20 free fermions in a floor plan of eight rectangles

· · A ·
· · B ·
C D E F
G · H ·

The lettered columns are 1, 2, 2 and 1 wide, and the rows, from the top, 3, 1, 3 and 3 high. Spinless fermions fill the lowest 20 levels λₙ of the continuum −∇² in their union, which has hard walls. Bound each level and the total energy. How sharp is Yang's inequality?

Bounds are rounded outwards (lower ones down, upper ones up). Gaps and percentages come from the printed bounds.

With area 35, the Li–Yau bound on the sum is 2π×20²/35 ≥ 71.80. Cutting the region into rectangles, and freeing each side that isn't entirely wall, lowers every level. A rectangle's levels are π² times the sum of (half-waves/length)² along x and y:

piece | size | hard on | levels/π²
AB | 2×4 | left, right, top | (1/2)² + (1/8)² = 17/64; (1/2)² + (3/8)² = 25/64; (1/2)² + (5/8)² = 41/64; too high: (1/2)² + (7/8)² = 65/64
CDEF | 6×3 | left, right | (1/6)² + 0 = 1/36; (1/3)² + 0 = 1/9; (1/6)² + (1/3)² = 5/36; (1/3)² + (1/3)² = 2/9; (1/2)² + 0 = 1/4; (1/2)² + (1/3)² = 13/36; (2/3)² + 0 = 4/9; (1/6)² + (2/3)² = 17/36; (1/3)² + (2/3)² = 5/9; (2/3)² + (1/3)² = 5/9; (1/2)² + (2/3)² = 25/36; (5/6)² + 0 = 25/36; (5/6)² + (1/3)² = 29/36; (2/3)² + (2/3)² = 8/9; too high: 1 + 0 = 1
G | 1×3 | left, right, bottom | too high: 1 + (1/6)² = 37/36
H | 2×3 | left, right, bottom | (1/2)² + (1/6)² = 5/18; (1/2)² + (1/2)² = 1/2; (1/2)² + (5/6)² = 17/18; too high: 1 + (1/6)² = 37/36

Hard partitions raise every level:

piece | size | levels/π²
AB | 2×4 | (1/2)² + (1/4)² = 5/16; (1/2)² + (1/2)² = 1/2; (1/2)² + (3/4)² = 13/16; 1 + (1/4)² = 17/16; too high: (1/2)² + 1 = 5/4
CDEF | 6×3 | (1/6)² + (1/3)² = 5/36; (1/3)² + (1/3)² = 2/9; (1/2)² + (1/3)² = 13/36; (1/6)² + (2/3)² = 17/36; (1/3)² + (2/3)² = 5/9; (2/3)² + (1/3)² = 5/9; (1/2)² + (2/3)² = 25/36; (5/6)² + (1/3)² = 29/36; (2/3)² + (2/3)² = 8/9; (1/6)² + 1 = 37/36; (1/3)² + 1 = 10/9; 1 + (1/3)² = 10/9; too high: (5/6)² + (2/3)² = 41/36
G | 1×3 | 1 + (1/3)² = 10/9; too high: 1 + (2/3)² = 13/9
H | 2×3 | (1/2)² + (1/3)² = 13/36; (1/2)² + (2/3)² = 25/36; 1 + (1/3)² = 10/9; too high: (1/2)² + 1 = 5/4

Crouzeix–Raviart levels μₙ on triangles of diameter at most h give 1/λₙ ≤ 1/μₙ + (0.1893h)² (Liu). This proves λ₂₆ ≥ 12.3, which lets the Lehmann–Goerisch method turn 25 piecewise polynomial Ritz functions into lower bounds. Level by level, there are four lower bounds and two upper ones:

n | ≥ cut | ≥ enclosing 6×10 box | ≥ Liu | ≥ Lehmann | ≤ Ritz | ≤ partitioned
1 | 0.27 | 0.37 | 1.08 | 1.0981 | 1.0982 | 1.38
2 | 1.09 | 0.66 | 1.98 | 1.9933 | 1.9934 | 2.20
3 | 1.37 | 1.16 | 2.56 | 2.5892 | 2.5893 | 3.09
4 | 2.19 | 1.19 | 3.03 | 3.0519 | 3.0520 | 3.57
5 | 2.46 | 1.49 | 3.42 | 3.4572 | 3.4573 | 3.57
6 | 2.62 | 1.85 | 3.57 | 3.6085 | 3.6086 | 4.67
7 | 2.74 | 1.98 | 4.41 | 4.4592 | 4.4593 | 4.94
8 | 3.56 | 2.56 | 4.95 | 5.0136 | 5.0138 | 5.49
9 | 3.85 | 2.67 | 5.20 | 5.2691 | 5.2692 | 5.49
10 | 4.38 | 2.74 | 5.70 | 5.7798 | 5.7799 | 6.86
11 | 4.66 | 2.86 | 6.21 | 6.3334 | 6.3335 | 6.86
12 | 4.93 | 3.35 | 6.66 | 6.7539 | 6.7541 | 7.96
13 | 5.48 | 3.56 | 7.69 | 7.8207 | 7.8209 | 8.02
14 | 5.48 | 3.82 | 7.94 | 8.0911 | 8.0914 | 8.78
15 | 6.32 | 4.04 | 8.30 | 8.4657 | 8.4660 | 10.15
16 | 6.85 | 4.48 | 9.38 | 9.6305 | 9.6315 | 10.49
17 | 6.85 | 4.64 | 9.51 | 9.7260 | 9.7270 | 10.97
18 | 7.95 | 4.78 | 10.01 | 10.2417 | 10.2437 | 10.97
19 | 8.77 | 4.93 | 10.22 | 10.4178 | 10.4185 | 10.97
20 | 9.32 | 5.11 | 10.49 | 10.7134 | 10.7150 | 10.97

Below, bracketing sums the cut and partitioned columns, and the finer Liu row and the last row sum theirs. The other rows are separate runs. Rows with a polynomial degree use Lehmann–Goerisch and Ritz, on meshes that are plain or graded towards the re-entrant corners. Liu's totals are compared with the last upper bound.

method | size | total ≥ | total ≤ | gap/upper | time
bracketing | 4 and 4 pieces | 91 | 138 | 34% | –
Liu, h = 0.79 | 498 edges | 98.82 | – | 21% | 50 ms
Liu, h = 0.20 | 8328 edges | 122.3 | – | 1.8% | 1.0 s
degree 2 | 147 functions | no bound, as Ritz value 25 is 14.05 | 132.0 | – | 8 ms
degree 3 | 352 functions | 116.4 | 125.4 | 7.2% | 30 ms
degree 3, graded | 862 functions | 120.6 | 125.0 | 3.5% | 70 ms
degree 5, graded | 3926 functions | 124.5141 | 124.5226 | 0.0068% | 0.3 s

In the plane, Yang's second inequality limits each level to three times the mean of those before it. For n = 2 to 20, the Ritz values make that at most 3.30, 4.64, 5.69, 6.55, 7.32, 7.90, 8.69, 9.48, 10.2, 10.9, 11.7, 12.4, 13.3, 14.0, 14.8, 15.7, 16.5, 17.3, 18.0. It comes closest at n = 16, where Lehmann's bound is 65% of the limit.